Which solvable potential comes closest to a power plus a logarithm?

In the continuum in three dimensions, H = −∇² + V(r) (ħ = 1, mass ½), with V(r) = √r + 4 ln r. With n radial nodes, bound the levels (n = 0, ℓ = 3), (n = 2, ℓ = 1), (n = 3, ℓ = 0) and (n = 0, ℓ = 6) by pointwise comparison with solvable potentials. Errors, in brackets, are relative to the kinetic energy.

Bounds are rounded outwards (lower ones down, upper ones up). Errors and the gap come from the printed numbers.

Let U be V plus the centrifugal term. If U − W ≥ c everywhere, min–max puts each level above c plus W's level, and U − W ≤ c puts it below. Each c is proved in interval arithmetic, for rounded parameters. Only some of the forms tried are listed. On each side the last is the best, leaving aside any that barely improves on a simpler one. Errors are measured from the middle of the node count's interval.

For n = 0, ℓ = 3, U = √r + 4 ln r + 12/r², and a validated node count gives 8.0649 < E < 8.0650, with a kinetic energy near 2.42.
- The Coulomb form, W = s(s − 1)/r² − b/r, has the level −b²/(2n + 2s)². With s = 4 and b = 12.4: W = 12/r² − 12.4/r and U − W ≥ 10.203, tightest at r ≈ 2.6. Adding −(12.4/8)² ≈ −2.403 gives E ≥ 7.80 (11%).
- The Pöschl–Teller form, W = α²s(s − 1)/sinh²(αr) − α²b(b + 1) sech²(αr), has the level −α²(b − s − 2n)² if b > s + 2n. With α = 0.28, s = 3.44 and b = 8.75: W = 0.65805824/sinh²(0.28r) − 6.6885 sech²(0.28r) and U − W ≥ 10.2545, tightest at r ≈ 1.8 and 3.5. Adding −(0.28·5.31)² ≈ −2.2106 gives E ≥ 8.043 (0.91%).
- From below, the search found no gain from moving s away from 4 in the Coulomb form.
- The oscillator form, W = s(s − 1)/r² + b²r², has the level b(4n + 2s + 1). With s = 4 and b = 0.538: W = 12/r² + 0.289444r² and U − W ≤ 3.528, tightest at r ≈ 2.9. Adding 0.538·9 ≈ 4.842 gives E ≤ 8.37 (13%).
- The trigonometric Rosen–Morse form, W = s(s − 1)α²/sin²(αr) − bα cot(αr), has the level −b²/(2n + 2s)² + α²(n + s)² inside a wall at π/α. With α = 0.28, s = 4.88 and b = 14.6: W = 1.48445696/sin²(0.28r) − 4.088 cot(0.28r) and U − W ≤ 8.4511, tightest at r ≈ 3.5. Adding 1.3664² − (14.6/9.76)² ≈ −0.3707 gives E ≤ 8.081 (0.66%).
- From above, the search found no gain from moving s away from 4 in the oscillator form.
The gap is 1.6%. This is how far the two best curves lie from U:
r | 1.4 | 2 | 2.8 | 3.6 | 4.6
probability inside r | 2% | 14% | 52% | 84% | 98%
Pöschl–Teller, below | 0.0849 | 0.0027 | 0.0111 | 0.0008 | 0.0848
trigonometric Rosen–Morse, above | 0.0815 | 0.0049 | 0.0065 | 0.0004 | 0.0569

For n = 2, ℓ = 1, U = √r + 4 ln r + 2/r², and a validated node count gives 9.125 < E < 9.126, with a kinetic energy near 2.47.
- Coulomb, with s = 2 and b = 12.5: W = 2/r² − 12.5/r and U − W ≥ 10.242, tightest at r ≈ 2.6. Adding −(12.5/8)² ≈ −2.441 gives E ≥ 7.80 (54%).
- Pöschl–Teller, with α = 0.31, s = 1.58 and b = 9.18: W = 0.08806604/sinh²(0.31r) − 8.98077564 sech²(0.31r) and U − W ≥ 10.169, tightest at r ≈ 0.79 and 4.4. Adding −(0.31·3.6)² ≈ −1.245 gives E ≥ 8.92 (8.3%).
- Oscillator, with s = 2 and b = 0.386: W = 2/r² + 0.148996r² and U − W ≤ 5.165, tightest at r ≈ 4.1. Adding 0.386·13 ≈ 5.018 gives E ≤ 10.19 (43%).
- Trigonometric Rosen–Morse, with α = 0.31, s = 2.89 and b = 11.3: W = 0.52490781/sin²(0.31r) − 3.503 cot(0.31r) and U − W ≤ 8.319, tightest at r ≈ 0.93 and 4.6. Adding 1.5159² − (11.3/9.78)² ≈ 0.963 gives E ≤ 9.29 (6.7%).

For n = 3, ℓ = 0, U = √r + 4 ln r, and a validated node count gives 9.661 < E < 9.662, with a kinetic energy near 2.50.
- Pöschl–Teller, with α = 0.36, s = 0.73 and b = 9.19: W = −0.02554416/sinh²(0.36r) − 12.13653456 sech²(0.36r) and U − W ≥ 9.899, tightest at r ≈ 0.32 and 4.6. Adding −(0.36·2.46)² ≈ −0.784 gives E ≥ 9.11 (22%).
- Oscillator, with s = 1 and b = 0.336: W = 0.112896r² and U − W ≤ 5.865, tightest at r ≈ 4.7. Adding 0.336·15 ≈ 5.040 gives E ≤ 10.91 (50%).
- Trigonometric Rosen–Morse, with α = 0.32, s = 2.03 and b = 9.43: W = 0.21410816/sin²(0.32r) − 3.0176 cot(0.32r) and U − W ≤ 8.377, tightest at r ≈ 0.61 and 5.2. Adding 1.6096² − (9.43/10.06)² ≈ 1.712 gives E ≤ 10.09 (17%).

For n = 0, ℓ = 6, U = √r + 4 ln r + 42/r², and a validated node count gives 10.71667 < E < 10.71668, with a kinetic energy near 2.54.
- Coulomb, with s = 7 and b = 22.1: W = 42/r² − 22.1/r and U − W ≥ 13.046, tightest at r ≈ 4.4. Adding −(22.1/14)² ≈ −2.492 gives E ≥ 10.55 (6.6%).
- Pöschl–Teller, with α = 0.17, s = 6.11 and b = 14.9: W = 0.90231869/sinh²(0.17r) − 6.846699 sech²(0.17r) and U − W ≥ 12.9395, tightest at r ≈ 3.3. Adding −(0.17·8.79)² ≈ −2.2329 gives E ≥ 10.706 (0.42%).
- Oscillator, with s = 7 and b = 0.335: W = 42/r² + 0.112225r² and U − W ≤ 5.88, tightest at r ≈ 4.8. Adding 0.335·15 ≈ 5.025 gives E ≤ 10.91 (7.6%).
- Trigonometric Rosen–Morse, with α = 0.17, s = 8.43 and b = 25.5: W = 1.81014861/sin²(0.17r) − 4.335 cot(0.17r) and U − W ≤ 10.95592, tightest at r ≈ 5.4. Adding 1.4331² − (25.5/16.86)² ≈ −0.23375 gives E ≤ 10.7222 (0.22%).

By these comparisons, the step from (n = 0, ℓ = 3) up to (n = 2, ℓ = 1) is between 0.83 and 1.25, which proves their order.